Moment bounds for a ligand-centred triangle of ions of spin 3/2, 1/2 and 1/2

The cluster has seven orbitals and nine electrons, with model parameters in eV:
- ion A: orbitals d₁, d₂ and d₃ at ε = −18; U = 8, J = 1
- ions B and C: orbital d₁ at ε = −6; U = 8
- ligand L: orbitals x and y at ε = 0; no interaction
Each atom has Σ εᵢnᵢ + U Σ nᵢ↑nᵢ↓, plus Kanamori's (U − 5J/2)nᵢnⱼ − 2J Sᵢ·Sⱼ + J(c†ᵢ↑c†ᵢ↓cⱼ↓cⱼ↑ + h.c.) for each pair of its orbitals. The hopping −t Σσ (c†ᵢσ cⱼσ + h.c.) has t = 1.2 for A(d₁)–L(x); t = −0.6 for B(d₁)–L(x) and C(d₁)–L(x); t = 1.04 for B(d₁)–L(y); t = −1.04 for C(d₁)–L(y).

E(S) is this finite model's lowest energy with total spin S, measured from −51 eV, the rounded minimum without hopping. Do high-degree operators on single atoms or bilinears between atoms give the better lower bound?

Bounds are rounded outwards (lower ones down, upper ones up). Gaps and percentages come from the printed numbers, and those marked ≤ are rounded up.

Writing n(s) for n electrons with spin s, the interacting atoms have these lowest energies at and near their fillings:
- A: 2(0) at −29; 2(1) at −31; 3(1/2) at −36; 3(3/2) at −39; 4(0) at −35; 4(1) at −37
- B and C: 0(0) at 0; 1(1/2) at −6; 2(0) at −4

Without hopping, a lowest state has 3(3/2) on A, 1(1/2) on B, 1(1/2) on C and 4(0) on L, at −39 − 6 − 6. With it, numerical eigenvectors give E(1/2) ≤ −1.74601, E(3/2) ≤ −1.78247 and E(5/2) ≤ −1.55617. For certified lower bounds we minimize ⟨H⟩ over symmetric moments that make ⟨X†Y⟩ positive semidefinite for X and Y in one list for the whole cluster, in a state annihilated by Σnᵢ − 9, by the total Sᶻ − S and S⁺, and by operators that lead to an impossible sector. The list always has 1, c, c† and the bilinears within each atom.

One route adds the bilinears between atoms, which gives the D, Q and G conditions. The other makes each interacting atom's density matrix positive, and adds the spin-½ parts of its cubic operators c†cc and quintic ones c†c†ccc, with adjoints, in which just one orbital, a hopping one, appears an odd number of times. For example, with A's orbitals numbered in order, the commutator of c₁↑ with that atom's energy is −18c₁↑ + 8n₁↓c₁↑ + 5n₂↑c₁↑ + 6n₂↓c₁↑ − S⁻₂c₁↓ + c†₁↓c₂↓c₂↑ + 5n₃↑c₁↑ + 6n₃↓c₁↑ − S⁻₃c₁↓ + c†₁↓c₃↓c₃↑. Spin dressing adds Sᶻc↑ + S⁻c↓, with an ion's spin and another atom's hopping electron.

constraints | moments for each S | seconds | E(1/2) ≥ | E(3/2) ≥ | E(5/2) ≥ | gap/|E(3/2)|
atomic density matrices | 207, 207, 207 | 0.6 | −2.933 | −2.335 | −1.55618 | 31%
those + cubic | 273, 273, 273 | 0.9 | −2.091 | −1.983 | −1.55618 | 11%
those + cubic + quintic | 393, 393, 393 | 1.7 | −2.090 | −1.967 | −1.55618 | 10%
DQG | 583, 583, 583 | 2.3 | −1.8329 | −1.7837 | −1.55618 | 0.069%
DQG + atomic density matrices | 621, 621, 621 | 4.3 | −1.7756 | −1.78320 | −1.55618 | 0.041%
both routes | 759, 759, 759 | 7.0 | −1.7658 | −1.78251 | −1.55618 | ≤0.01%
both + spin dressing | 1241, 1241, 1241 | 20 | −1.7599 | −1.78251 | −1.55618 | ≤0.01%

For the quartet, which hopping takes down to −1.78 eV, the atomic route leaves 150 times the gap that DQG does. The trial states put the doublet 36.46 meV above the quartet, and the table proves at least 22.57 meV. These are some uncertified optimal moments for S = 3/2, each rounded on its own, where a hop is Σσ (c†c + h.c.).

mean of | first row | with cubic | DQG | last row | trial state, symmetrized
electrons in A(d₁) | 1.419 | 1.207 | 1.197 | 1.197 | 1.197
electrons in A(d₂) | 1.090 | 1.058 | 1.001 | 1.000 | 1.000
electrons in B(d₁) | 1.029 | 1.185 | 1.212 | 1.212 | 1.212
electrons in C(d₁) | 1.029 | 1.185 | 1.212 | 1.212 | 1.212
electrons in L(x) | 1.781 | 1.689 | 1.775 | 1.777 | 1.777
electrons in L(y) | 1.562 | 1.620 | 1.603 | 1.602 | 1.602
spin squared on A | 2.701 | 3.170 | 3.401 | 3.404 | 3.404
spin squared on B | 0.729 | 0.609 | 0.586 | 0.586 | 0.586
spin squared on C | 0.729 | 0.609 | 0.586 | 0.586 | 0.586
hop A(d₁)–L(x) | 0.675 | 0.875 | 0.772 | 0.772 | 0.772
hop B(d₁)–L(x) | −0.338 | −0.430 | −0.243 | −0.240 | −0.240
hop B(d₁)–L(y) | 1.169 | 0.888 | 0.896 | 0.898 | 0.898
hop C(d₁)–L(x) | −0.338 | −0.430 | −0.243 | −0.240 | −0.240
spin product of A and B | 0.097 | −0.102 | 0.008 | 0.009 | 0.009

Scaling every hopping changes the comparison as follows, leaving out S = 5/2 (within 1 meV throughout).

S | factor | E(S) ≤ | with cubic | gap | DQG | gap
1/2 | 0.25 | −0.13235 | −0.1357 | 2.5% | −0.13287 | 0.39%
1/2 | 0.5 | −0.5026 | −0.5466 | 8.8% | −0.5144 | 2.3%
1/2 | 2 | −5.3597 | −6.398 | 19% | −5.663 | 5.7%
1/2 | 4 | −16.2212 | −16.706 | 3.0% | −16.2513 | 0.19%
3/2 | 0.25 | −0.13258 | −0.1352 | 2.0% | −0.13261 | ≤0.03%
3/2 | 0.5 | −0.50593 | −0.5388 | 6.5% | −0.50628 | 0.069%
3/2 | 2 | −5.42055 | −5.822 | 7.4% | −5.42081 | ≤0.01%
3/2 | 4 | −13.79883 | −14.288 | 3.5% | −13.79888 | ≤0.01%